Sum-rule bounds on the Van Vleck susceptibility of MgF⁻

MgF⁻ has a bond of 1.85 Å, with z pointing from Mg to F. Ĥ is the Coulomb Hamiltonian of 8 electrons (14 more are frozen) in 8 orbitals: 6σ² 2π⁴ 7σ² of Hartree–Fock (RHF) in aug-cc-pVDZ, and the 4 virtual combinations spanning their coupled response to a magnetic field along x. Its rounded integrals define a finite-basis problem, not the continuum one. Energies are in Eh, with totals counted from E(RHF) = −299.133 Eh. The Fock levels are 6σ −0.387 (97% on F), 2π −0.357 (98% on F), 7σ −0.041 (99% on Mg), v₁ 0.172, v₂ 1.359, v₃ 1.394 and v₄ 1.798. Percentages are uncertified weights of orbitals on atoms and, below, of vectors in excitations i → a of the RHF determinant (only the largest are listed).

ψ is the lowest of 480 ¹A₁ states (in C₂v). An excited state n, at ω above it, has strength s = |⟨n|L_x|ψ⟩|², with the electrons' angular momentum taken about the centre of nuclear charge. Bound ξ_xx = ½Σs/ω in atomic units, from the sums m_k = Σsωᵏ, which are expectation values in ψ, and a sharp floor under ω. Bounds are rounded outwards. Widths are taken from the printed bounds; other table entries, intermediate steps and diagnostics use unrounded values.

L_x takes ψ into 444 excited ¹B₂ states, as 37% 2π → v₃, 29% 2π → v₄ and 25% 6σ → v₂. The lowest (99% 7σ → v₁) has ω ≥ Δ = 0.109. Both ψ and Δ come from an untimed diagonalization, and are then verified. The sums are m₀ = 20.3213, m₁ = 31.2714, m₂ = 50.8580 and m₃ = 83.9866. Putting every ω at Δ gives Unsöld's ξ_xx ≤ ½m₀/Δ = 10.161/0.109 ≈ 93.3. The mean is a₁ = m₁/m₀ = 1.5388, so by convexity ξ_xx ≥ 10.161/1.5388 ≈ 6.60. With the variance b₁² = m₂/m₀ − a₁² ≈ 0.1346, the worst case is a 2×2 matrix with elements a₁, b₁ and a* that has one level at Δ. That needs a* = 0.109 + 0.1346/(1.5388 − 0.109) ≈ 0.203, so ξ_xx ≤ 10.161/(1.5388 − 0.1346/0.2032) ≈ 11.60. From m₃ the true element is a₂ ≈ 0.5532, and 10.161/(1.5388 − 0.1346/0.5532) ≈ 7.84 is a lower bound again. In general the sums through m_2k fix k Lanczos steps, and ξ_xx = ½m₀/(a₁ − b₁²/(a₂ − b₂²/…)). As the derivatives of 1/ω alternate in sign, this is too low when cut off after a_k (Gauss), and too high when closed by the a* that puts a pole at Δ (Radau):
k | a_k | b_k | a* | ξ_xx ≥ | ≤ | width/middle
1 | 1.539 | 0.3669 | 0.2032 | 6.60 | 11.60 | 55%
2 | 0.5532 | 0.6088 | 1.168 | 7.84 | 10.50 | 29%
3 | 1.267 | 0.5399 | 3.062 | 9.94 | 10.48 | 5.3%
4 | 3.789 | 1.156 | 1.948 | 10.35 | 10.47 | 1.2%
5 | 3.503 | 1.429 | 1.422 | 10.406 | 10.456 | 0.48%
6 | 3.140 | 2.644 | 4.180 | 10.421 | 10.453 | 0.31%
7 | 6.034 | 2.235 | 2.803 | 10.434 | 10.452 | 0.17%
8 | 3.704 | 1.526 | 2.695 | 10.4441 | 10.4506 | 0.062%
9 | 4.487 | 2.233 | 2.891 | 10.4471 | 10.4504 | 0.032%

The 9 steps take 3 ms. At k = 2, Gauss puts the rounded strengths 2.01 at 0.432 and 18.31 at 1.660, and Radau 0.96 at 0.109, 7.94 at 1.385 and 11.42 at 1.766. The uncertified spectrum's main lines are 0.943 at 0.109 (99% 7σ → v₁), 4.23 at 1.380 (31% 6σ → v₂) and 12.2 at 1.749 (86% 2π → v₄). Radau's pole at Δ gives 42% of its bound, and the real level 41% of ξ_xx. The upper side has 1.8% of the unrounded slack.

For comparison, coupled Hartree–Fock with all electrons and all of aug-cc-pVDZ gives ξ_xx = 12.4 (uncertified).